Anisotropic chiral two-photon Rabi model: bounds on ⟨σz⟩

A doublet (σz = ±1, σ₊ = σ₋† = |↑⟩⟨↓|) couples to untruncated oscillators a and b. In units of a's quantum,
H = a†a + 1.25b†b + 0.5σz + 0.1(a²σ₊ + a†²σ₋) + 0.25(b†²σ₊ + b²σ₋).
Enclose ⟨σz⟩ in the lowest of the states that H connects to |0,0,↓⟩ (no quanta in a, none in b).

Bounds are rounded outwards (lower ones down, upper ones up), and pivots are rounded down. Widths come from the printed numbers.

a²σ₊ annihilates |0,0,↓⟩, and b†²σ₊ and a†²σ₋ alternately generate |0,0,↓⟩, |0,2,↑⟩, |2,2,↓⟩, |2,4,↑⟩, |4,4,↓⟩, …. In this chain d(n) = ⟨n|H|n⟩ and β(n) = ⟨n−1|H|n⟩², counting sites from 0.
|2j,2j,↓⟩: d(2j) = 2j + 1.25(2j) − 0.5 = 4.5j − 0.5, β(2j) = 0.01(2j)(2j−1).
|2j,2j+2,↑⟩: d(2j+1) = 2j + 1.25(2j+2) + 0.5 = 4.5j + 3, β(2j+1) = 0.0625(2j+2)(2j+1).
Thus d = −0.5, 3, 4, 7.5, 8.5, 12, 13, 16.5, … and β = 0, 0.125, 0.02, 0.75, 0.12, 1.875, 0.3, 3.5, ….

The lowest state is a trial state for H + εσz, whose lowest level therefore obeys E(ε) ≤ E(0) + ε⟨σz⟩. So E(0) is needed from above, and E(±ε) from below. The state ψ = (10, −1) has Σψ² = 101 and Σdψ² = −50 + 3 = −47, and the links subtract 2(10√0.125) ≥ 7.071, so ⟨H⟩ ≤ (−47 − 7.071)/101 ≤ −0.5353. Its own value of σz, (−100 + 1)/101 ≈ −0.980, is no bound.

For ε = 0.05, d(2j) = 4.5j − 0.55 and d(2j+1) = 4.5j + 3.05. For any weight q > 0, a link can lower the energy by at most qψ(n)² + (β/q)ψ(n−1)², by a completed square. So H ≥ diag R, with R(n) = d(n) − q(n) − β(n+1)/q(n+1) and q(0) = 0. The weights q(2j) = 1.25(2j) and q(2j+1) = 1.25(2j+2) give
R(2j) = 4.5j − 0.55 − 1.25(2j) − 0.05(2j+1) = 1.9j − 0.6,
R(2j+1) = 4.5j + 3.05 − 1.25(2j+2) − 0.008(2j+1) = 1.984j + 0.542.
Beyond site 3, R(n) ≥ R(4) = 3.2 ≥ x = −0.5846, so there the pivots of H − x, eliminated inwards by p(n) = d(n) − x − β(n+1)/p(n+1), are at least q(n). From q(4) = 5, rounding down:
p(3): 8.1346 − 0.12/5 → 8.1106
p(2): 4.5346 − 0.75/8.1106 → 4.4421
p(1): 3.6346 − 0.02/4.4421 → 3.63
p(0): 0.0346 − 0.125/3.63 → 0.0001
All are positive, so E(0.05) ≥ −0.5846.

For ε = −0.05, d(2j) = 4.5j − 0.45 and d(2j+1) = 4.5j + 2.95. The same q gives R(2j) = 1.9j − 0.5 and R(2j+1) = 1.984j + 0.442. Beyond site 3, R(n) ≥ R(4) = 3.3 ≥ x = −0.4866, and from q(4) = 5:
p(3): 7.9366 − 0.12/5 → 7.9126
p(2): 4.5366 − 0.75/7.9126 → 4.4418
p(1): 3.4366 − 0.02/4.4418 → 3.432
p(0): 0.0366 − 0.125/3.432 → 0.0001
So E(−0.05) ≥ −0.4866.

Hence ⟨σz⟩ ≥ (−0.5846 + 0.5353)/0.05 = −0.986 and ⟨σz⟩ ≤ (−0.5353 + 0.4866)/0.05 = −0.974. With more digits in the energies:
last site kept | ε | lower | upper | width/range of σz
1 | ±0.1 | −0.9820 | −0.9781 | 0.0020
1 | ±0.01 | −0.989 | −0.972 | 0.0085
1 | ±0.001 | −1.06 | −0.90 | 0.080
3 | ±0.1 | −0.9812 | −0.9789 | 0.0012
3 | ±0.01 | −0.98026 | −0.98003 | 1.2e-4
3 | ±0.001 | −0.980161 | −0.980132 | 1.5e-5
5 | ±0.1 | −0.9812 | −0.9789 | 0.0012
5 | ±0.01 | −0.98026 | −0.98003 | 1.2e-4
5 | ±0.001 | −0.980158 | −0.980135 | 1.2e-5

The curvature −E″(0) ≈ 0.022 adds about 0.022|ε| to the width at small ε, while errors in the energies are divided by |ε|. From the row with last site 5 and ε = ±0.001, −0.980158 ≤ ⟨σz⟩ ≤ −0.980135.